Bounds from concavity in the two-orbital Kanamori model on the two-leg ladder at n = 3/2

Spin-½ electrons move on an infinite one-dimensional lattice with sites A and B in each cell. Each site i also has a second orbital, labelled i′. Each cell's bonds, with the far end's cell offset in brackets, are of two types:
  α (legs): A–A(1), B–B(1), with t = 1, t′ = 0.2
  β (rungs): A–B, with t = 0.5, t′ = 0.1
Each site has three bonds.

  H = Σ_bonds [−t T_ij − t′ T_i′j′] + Σ_sites [U d_i + U₂ d_i′ + ε′ n_i′ + U′ n_i n_i′ − J_H(2 S_i·S_i′ + (1/2) n_i n_i′ − P_ii′)],

with T_ij = Σ_σ (c†_iσ c_jσ + h.c.), n_i = n_i↑ + n_i↓, d_i = n_i↑ n_i↓, S_i the spin at i and P_ij = c†_i↑ c†_i↓ c_j↓ c_j↑ + h.c. Here U = 4, U₂ = 4, ε′ = 1, U′ = 2 and J_H = 1. There are n = 3/2 electrons per site, or 3 per cell, and e is the ground-state energy per site. Let x = 0.5 be the hopping on the β bonds. What do energy bounds at other values of x prove about w = ⟨∂H/∂x⟩ per site, in any ground state at x = 0.5?

Bounds on e and w are rounded outwards (lower ones down, upper ones up). Gaps come from the printed numbers.

Here w = −0.5⟨T_ij on β bonds⟩, averaged over equivalent terms. The ground state at x = 0.5 is a trial state at any other x, so e(x) ≤ e(0.5) + (x − 0.5)w. A lower bound at a larger x therefore limits w from below, and one at a smaller x from above.

Lower bounds come from Anderson's argument. In a symmetry-averaged state equivalent terms have equal means, so one cell of H − μ Σ (n_i + n_i′) has the same mean as any cluster operator h with the same total coefficient for each type of term. That mean is at least the lowest level of h over all particle numbers, or the sum of these if several clusters share h. All sites are equivalent. The coefficients are optimized on the sites A0 A1 (I) and A0 B0 (II), and then on A0 A1 B1 A2, there with T_ij and S_i·S_j allowed on further pairs, in 13 s a point. Sites are named by position, so B1 is site B of cell 1. Upper bounds are from matrix-product states of bond dimension up to 56. The gap between the two is given relative to the energy that the upper bound gains over uncorrelated sites, filled at random so as to minimize just the on-site terms.

At x = 0.5, with sites numbered from 1 as listed, the coefficients on two sites, at μ = 2.01, round to
  h on I = −2 T_12 − 0.4 T_1′2′ + 1.41(P_11′ + P_22′)/2 − 3.2(S_1·S_1′ + S_2·S_2′)/2 + 6.39(d_1 + d_2)/2 + 5.32(d_1′ + d_2′)/2 + 2.41(n_1 n_1′ + n_2 n_2′)/2 − 1.35(n_1′ + n_2′)/2 − 2.65(n_1 + n_2)/2.
  h on II = −0.5 T_12 − 0.1 T_1′2′ + 0.59(P_11′ + P_22′)/2 − 0.8(S_1·S_1′ + S_2·S_2′)/2 + 1.61(d_1 + d_2)/2 + 2.68(d_1′ + d_2′)/2 + 0.59(n_1 n_1′ + n_2 n_2′)/2 − 0.67(n_1′ + n_2′)/2 − 1.37(n_1 + n_2)/2.
With 0, 1, 2, … electrons the lowest levels are about 0.00, −3.33, −5.384, −5.387, −4.80, −1.67, 2.05, 7.07, 13.35 on I; 0.00, −1.19, −2.06, −2.227, −2.226, −1.64, −0.65, 0.87, 2.57 on II. The proved minima give e ≥ [−5.3875 − 2.2271 + 2.01 × 3]/2 ≥ −0.793.

At x = 1, the coefficients on two sites, at μ = 2.05, round to
  h on I = −2 T_12 − 0.4 T_1′2′ + 1.35(P_11′ + P_22′)/2 − 2.77(S_1·S_1′ + S_2·S_2′)/2 + 5.34(d_1 + d_2)/2 + 5.33(d_1′ + d_2′)/2 + 2.04(n_1 n_1′ + n_2 n_2′)/2 − 1.4(n_1′ + n_2′)/2 − 2.73(n_1 + n_2)/2.
  h on II = −T_12 − 0.1 T_1′2′ + 0.65(P_11′ + P_22′)/2 − 1.23(S_1·S_1′ + S_2·S_2′)/2 + 2.66(d_1 + d_2)/2 + 2.67(d_1′ + d_2′)/2 + 0.96(n_1 n_1′ + n_2 n_2′)/2 − 0.7(n_1′ + n_2′)/2 − 1.37(n_1 + n_2)/2.
The levels are about 0.00, −3.37, −5.64, −5.815, −5.40, −2.52, 0.96, 5.22, 10.57 on I; 0.00, −1.69, −2.823, −2.840, −2.67, −1.25, 0.36, 2.42, 5.03 on II. The proved minima give e ≥ [−5.8154 − 2.8397 + 2.05 × 3]/2 ≥ −1.253.

The table's other lower bounds, including all those on 4 sites, come from separate certificates that are not shown. Unless stated otherwise, what follows uses the better lower bound in each row.
x | lower bound, 2 sites | lower bound, 4 sites | upper bound | uncorrelated sites | gap
0 | −0.350 | 0.193 | – | – | –
0.125 | −0.457 | 0.189 | – | – | –
0.25 | −0.568 | 0.176 | 0.416 | 1.000 | 41%
0.375 | −0.680 | 0.152 | – | – | –
0.5 | −0.793 | 0.118 | 0.397 | 1.000 | 46%
0.75 | −1.021 | 0.027 | – | – | –
1 | −1.253 | −0.088 | 0.282 | 1.000 | 52%
1.5 | −1.723 | −0.367 | – | – | –
2 | −2.199 | −0.701 | – | – | –

The chords from x = 0.5 are:
  to 0: w ≤ (0.397 − 0.193)/0.5 ≤ 0.408
  to 0.125: w ≤ (0.397 − 0.189)/0.375 ≤ 0.555
  to 0.25: w ≤ (0.397 − 0.176)/0.25 ≤ 0.884
  to 0.375: w ≤ (0.397 − 0.152)/0.125 ≤ 1.960
  to 0.75: w ≥ (0.027 − 0.397)/0.25 ≥ −1.480
  to 1: w ≥ (−0.088 − 0.397)/0.5 ≥ −0.970
  to 1.5: w ≥ (−0.367 − 0.397) ≥ −0.764
  to 2: w ≥ (−0.701 − 0.397)/1.5 ≥ −0.732
So −0.732 ≤ w ≤ 0.408, from x = 2 and 0. The trial state has −0.131 (uncertified). With two sites the range is −1.731 to 1.494. The short chord to 0.75 is not the best, and over so small a step the gap 0.279 amounts to 1.1 in w.

At x = 0.25 the best chords go to 1.5 and 0: w ≥ (−0.367 − 0.416)/1.25 ≥ −0.627 and w ≤ (0.416 − 0.193)/0.25 ≤ 0.892, against −0.061 in the trial state.
At x = 1 the best chords go to 2 and 0: w ≥ (−0.701 − 0.282) ≥ −0.983 and w ≤ (0.282 − 0.193) ≤ 0.089, against −0.310 in the trial state.
These two ranges overlap, so they do not prove that w changes at all. Concavity also fills in the table: e(0.625) is at least the average of 0.118 and 0.027, so at least 0.072, and at most 0.397 + 0.125 × (0.408) ≤ 0.448.